Anticommutation bounds for the Kitaev model on a ring of 5 with a dangling site on each vertex

With Pauli matrices X, Y, Z on 10 sites, H is the sum of
−XᵢXⱼ on i–j = 1–6, 2–3, 4–5
−2YᵢYⱼ on i–j = 1–2, 3–4, 5–10
−ZᵢZⱼ on i–j = 1–5, 2–7, 3–8, 4–9
Bound its lowest eigenvalue E₀.

Bounds are rounded outwards (lower ones down, upper ones up). Percentages come from the printed bounds.

The 10 terms alone give E₀ ≥ −7×1 − 3×2 = −13. If strings P anticommute in pairs, (Σ cP)² = Σ c². Split H into such groups, and add up their minima:
  −X₁X₆ − 2Y₁Y₂ ≥ −√5
  −X₂X₃ − 2Y₃Y₄ − Z₃Z₈ ≥ −√6
  −X₄X₅ − 2Y₅Y₁₀ − Z₁Z₅ ≥ −√6
  −Z₂Z₇ ≥ −1
  −Z₄Z₉ ≥ −1
So E₀ ≥ −√5 − 2×√6 − 2×1 ≥ −9.136.

Halving some terms between two groups does better:
  −X₁X₆ − Y₁Y₂ − 0.5Z₁Z₅ ≥ −1.5
  −0.5X₂X₃ − Y₁Y₂ − Z₂Z₇ ≥ −1.5
  −0.5X₂X₃ − Y₃Y₄ − Z₃Z₈ ≥ −1.5
  −0.5X₄X₅ − Y₃Y₄ − Z₄Z₉ ≥ −1.5
  −0.5X₄X₅ − 2Y₅Y₁₀ − 0.5Z₁Z₅ ≥ −√4.5
So E₀ ≥ −4×1.5 − √4.5 ≥ −8.122.

From above, take a stabilizer state with X₁X₆ = Y₃Y₄ = Y₅Y₁₀ = Z₂Z₇ = +1. The other 6 terms average 0, as each anticommutes with one of these (X₂X₃ with Y₃Y₄, X₄X₅ with Y₃Y₄, Y₁Y₂ with X₁X₆, Z₁Z₅ with X₁X₆, Z₃Z₈ with Y₃Y₄, Z₄Z₉ with Y₃Y₄). So E₀ ≤ −2×2 − 2×1 = −6.

Diagonalization certifies −8.03744 ≤ E₀ ≤ −8.03743. Relative to that upper bound, the groups are 1.1% off and the stabilizer state 25%. A moment bound minimizes ⟨H⟩ requiring only ⟨O†O⟩ ≥ 0, for O in the span of 1 and:
  the 30 single Paulis (10 moments after symmetry): no gain over −13
  the 10 terms, knowing only which anticommute (Lovász): E₀ ≥ −8.112, 0.93% off
  the terms, with their true products (40 moments): E₀ ≥ −8.112, 0.93% off
  + all strings on a site or bond (60 moments): E₀ ≥ −8.112, 0.93% off
  + products of touching terms (110 moments): E₀ ≥ −8.0417, 0.053% off
  + products of any two terms (210 moments, 0.1 s): E₀ ≥ −8.03744, <0.001% off

Uncertified means of each type of term:
term | Lovász | last relaxation | a ground state
XX | 0.431 | 0.403 | 0.403
YY | 0.756 | 0.750 | 0.750
ZZ | 0.571 | 0.582 | 0.582